Quantum bond vibrations in the dianion of butadiene, C₄H₆²⁻

In a Su–Schrieffer–Heeger model without Coulomb terms, 6 π electrons in all, each of spin ½, move on 4 carbon atoms, bonded along 1–2–3–4. The one-electron matrix h has −t on each of the 3 bonds, and each t is the coordinate of its own untruncated oscillator, with the potential (t − 1)²/κ and the quantum ω. In units of an unstrained bond's hopping, κ = 1 and ω = 0.1. Enclose the ground energy E, counted from the free oscillators' zero-point energy.

Bounds are rounded outwards (lower ones down, upper ones up), and both terms of a bond's energy are rounded so as to lower it. The tables' gaps come from the printed numbers.

At t = 1, det(x + h) = (x² − x − 1)(x² + x − 1). The occupied Hückel levels are −1.618, −0.618, 0.618, which give −3.236. A Lewis structure that doubles 1–2, at t = 2, gives E ≤ −1·3 = −3.

At any geometry the electrons' energy is at least −tr|X| + 2μ, with X = h − μ, and tr|X| ≤ tr(A + XA⁻¹X)/2 for every matrix A > 0. That is quadratic in the t's, so H lies above a set of softened harmonic oscillators. For μ = 0 and a diagonal A, each atom adds −A/2. A bond gains −ct², with c the mean of 1/A on its two atoms, and its ground energy is −c/(1 − κc) + (ω/2)(√(1 − κc) − 1).
A = 2.2, as in McClelland's bound, gives E ≥ −4·1.1 − 3(0.8334 + 0.0131) = −6.9395. Better, take A = 1.9 on the two atoms with one bond and 2.5 on the two atoms with two bonds:
two bonds of type 1–2: c = 44/95, 1 − κc = 51/95, energy −0.8628 − 0.0134
one bond of type 2–2: c = 2/5, 1 − κc = 3/5, energy −0.6667 − 0.0113
So E ≥ −(2·1.9 + 2·2.5)/2 − 2·0.8762 − 1·0.678 = −6.8304.

From above, relaxing the bonds to t = 1 + κp, with p the bond order, moves the levels to −2.56, −0.79, 0.79, at an elastic cost of 0.944. From the unrounded levels, that determinant gives E ≤ −4.170, and mixing in states with one phonon and one electron–hole pair gives E ≤ −4.188 (9 ms). The unrounded levels' HOMO–LUMO gap goes from 1.000 to 1.763. The tables give upper minus lower bound relative to the upper bound's gain over Hückel, here 0.952. The choice A = |X|, with μ at the Fermi level, makes the inequality exact at one geometry. At the relaxed one its diagonal is 1.88, 2.35, 2.35, 1.88. The first two rows are worked above, and each later bound is a separate certificate with a full matrix A.
A | E ≥ | gap
a number | −6.9395 | 289%
by number of bonds | −6.8304 | 278%
|X| with every t ≈ 1.54 | −4.466 | 29%
|X| at the relaxed geometry | −4.242 | 5.7%
optimized (50 ms) | −4.241 | 5.6%

At the relaxed geometry the comparison potential touches the true one and is convex, so for classical nuclei that geometry is the global minimum (to 10⁻⁶ in energy). The optimized A leaves frequencies of 0.51, 0.54, 0.58 times ω. Against the determinant it loses 0.071, 1.7% of that in the potential's minimum and 98.3% in zero-point energy, while the phonon admixture gains 0.018. Uncertified:
bonds | Hückel p | relaxed t | mean t in the lower bound
1–2, 3–4 | 0.45 | 1.43 | 1.42
2–3 | 0.72 | 1.76 | 1.74

one change | range of relaxed t | E ≥, relaxed A | E ≥, optimized A | E ≤ | gap
ω = 0.03 | as above | −4.193 | −4.192 | −4.176 | 1.7%
ω = 0.3 | as above | −4.383 | −4.373 | −4.219 | 16%
ω = 0.5 | as above | −4.525 | −4.498 | −4.244 | 25%
ω = 1 | as above | −4.878 | −4.788 | −4.293 | 47%
κ = 0.1 | 1.04 to 1.07 | −3.3375 | −3.3375 | −3.3313 | 6.5%
κ = 0.2 | 1.09 to 1.15 | −3.439 | −3.439 | −3.426 | 6.8%
κ = 0.3 | 1.13 to 1.22 | −3.540 | −3.540 | −3.521 | 6.7%
κ = 1.2 | 1.51 to 1.92 | −4.443 | −4.441 | −4.379 | 5.4%
κ = 1.5 | 1.62 to 2.17 | −4.746 | −4.743 | −4.666 | 5.4%